Zero-range trimers of two identical ⁵³Cr fermions and one ⁴He atom

Two identical ⁵³Cr fermions and one ⁴He atom are at rest in the continuum, with orbital angular momentum L = 1. Units are such that ħ²/2m = 4/53 and 1. The ⁵³Cr–⁴He pairs alone have zero-range s-wave forces, which act only while the third particle's wave number q is below Λ = 1. The scattering length is a = 10000, 500, 200, 50 or 5. Enclose the trimers' energies E = −B.

Bounds and ranges are rounded outwards (lower ends down, upper ends up), with λ rounded up. Percentage excesses come from the printed bounds.

Counting levels. Below the dimer threshold, the number of levels under −B equals the number of eigenvalues above 1 of the Skorniakov–Ter-Martirosian kernel K(q, q′) on 0 < q < Λ (Birman–Schwinger). With k = ħ²/2m, a pair ij and its spectator l have kinetic energy κp² + νq², where κ = kᵢ + kⱼ and ν = kₗ + kᵢkⱼ/κ, and d(q) is the pair's inverse scattering amplitude. Passing a particle k from a pair κ to a pair κ′ contributes w/(π sin φ) times the Legendre function Q₁(z) = z artanh(1/z) − 1, where sin φ = k/√(κκ′) and w counts the exchanges; the signs from Fermi statistics and from odd L cancel:
⁵³Cr–⁴He has κ = 57/53 and ν ≈ 0.1456, so d(q) = √(0.1354q² + (53/57)B) − 1/a;
w = 1 and sin φ ≈ 0.9298 give K ≈ 0.3423 Q₁[((57/53)q² + (57/53)q′² + B)/(2qq′)]/√(d(q) d(q′)).
These decimals are rounded, and everything is calculated from the unrounded κ, ν and sin φ.

Scale invariance. At B = 1/a = 0 and without the cut-off, K multiplies q^(is − 1/2) by 2[s cosh(φs) − cot φ sinh(φs)]/[(1 + s²) sin 2φ sinh(πs/2)]. At s = 0 and φ ≈ 1.19394 this becomes 4(1 − φ cot φ)/(π sin 2φ), which is at most λ = 0.9814. Since Q₁ is positive and falls as B grows, Schur's test rules out levels below −B if d(q) ≥ λq√(ν/κ) for all q < Λ. Take a = 200, where the threshold is at B ≈ 2.689×10⁻⁵. As λ < 1 there is no Efimov effect, and B ≤ κ/[a²(1 − λ²)] ≤ 0.000730 whatever the cut-off.

Sharper tests. A trace of K² or K⁴ below 1 also excludes levels. For two-sided bounds, K is interpolated at n Gauss points on each of about 18 panels (more at shallower depths). Analyticity bounds the error in the Hilbert–Schmidt norm by a δ ∝ 3⁻ⁿ, and no eigenvalue moves by more. For the lowest level:
test | B ≥ | B ≤ | its excess over the best lower bound | time
Schur's test | – | 0.000730 | 1114% | <0.01 s
tr K² < 1 | – | 0.000730 | 1114% | 0.09 s
tr K⁴ < 1 | – | 0.000116 | 93% | 0.2 s
n = 7, δ ≈ 0.92 | – | – | skipped, as δ is large | 0.04 s
n = 10, δ ≈ 0.034 | 4.7×10⁻⁵ | 8.6×10⁻⁵ | 43% | 0.2 s
n = 14, δ ≈ 0.00042 | 5.994×10⁻⁵ | 6.037×10⁻⁵ | 0.36% | 0.3 s
n = 19, δ ≈ 1.7×10⁻⁶ | 6.01516×10⁻⁵ | 6.01537×10⁻⁵ | 0.0035% | 0.6 s
At that level K's largest eigenvalues in size are about 1.000, 0.760, 0.535, 0.365 and 0.248; all but the 1 are slack in the traces. As the depth below threshold shrinks, the three highest eigenvalues rise (uncertified; the trace runs over all, unrounded):
depth | first | second | third | tr K²
0.003 | 0.6812 | 0.3503 | 0.1773 | 0.6303
0.0003 | 0.8511 | 0.5669 | 0.3521 | 1.248
3×10⁻⁵ | 1.009 | 0.7689 | 0.5434 | 2.166
3×10⁻⁶ | 1.292 | 0.9205 | 0.7020 | 3.523
3×10⁻⁷ | 1.509 | 0.9861 | 0.7687 | 4.493
3×10⁻⁹ | 1.573 | 1.005 | 0.7861 | 4.796

The spectrum, with n = 19 (14 for the last column) and up to five levels. Depths are measured from the threshold.
a | threshold B | depths of the levels | any other is shallower than
10000 | 1.075×10⁻⁸ | [1.800×10⁻⁸, 1.801×10⁻⁸]; [2.005×10⁻¹⁰, 2.007×10⁻¹⁰] | 1×10⁻¹²
500 | 4.302×10⁻⁶ | [6.059×10⁻⁶, 6.061×10⁻⁶]; [3.601×10⁻⁸, 3.605×10⁻⁸] | 4×10⁻¹⁰
200 | 2.689×10⁻⁵ | [3.326×10⁻⁵, 3.327×10⁻⁵]; [6.359×10⁻⁸, 6.369×10⁻⁸] | 3×10⁻⁹
50 | 0.0004302 | [0.0003747, 0.0003749] | 4×10⁻⁸
5 | 0.04302 | [0.006875, 0.006876] | 4×10⁻⁶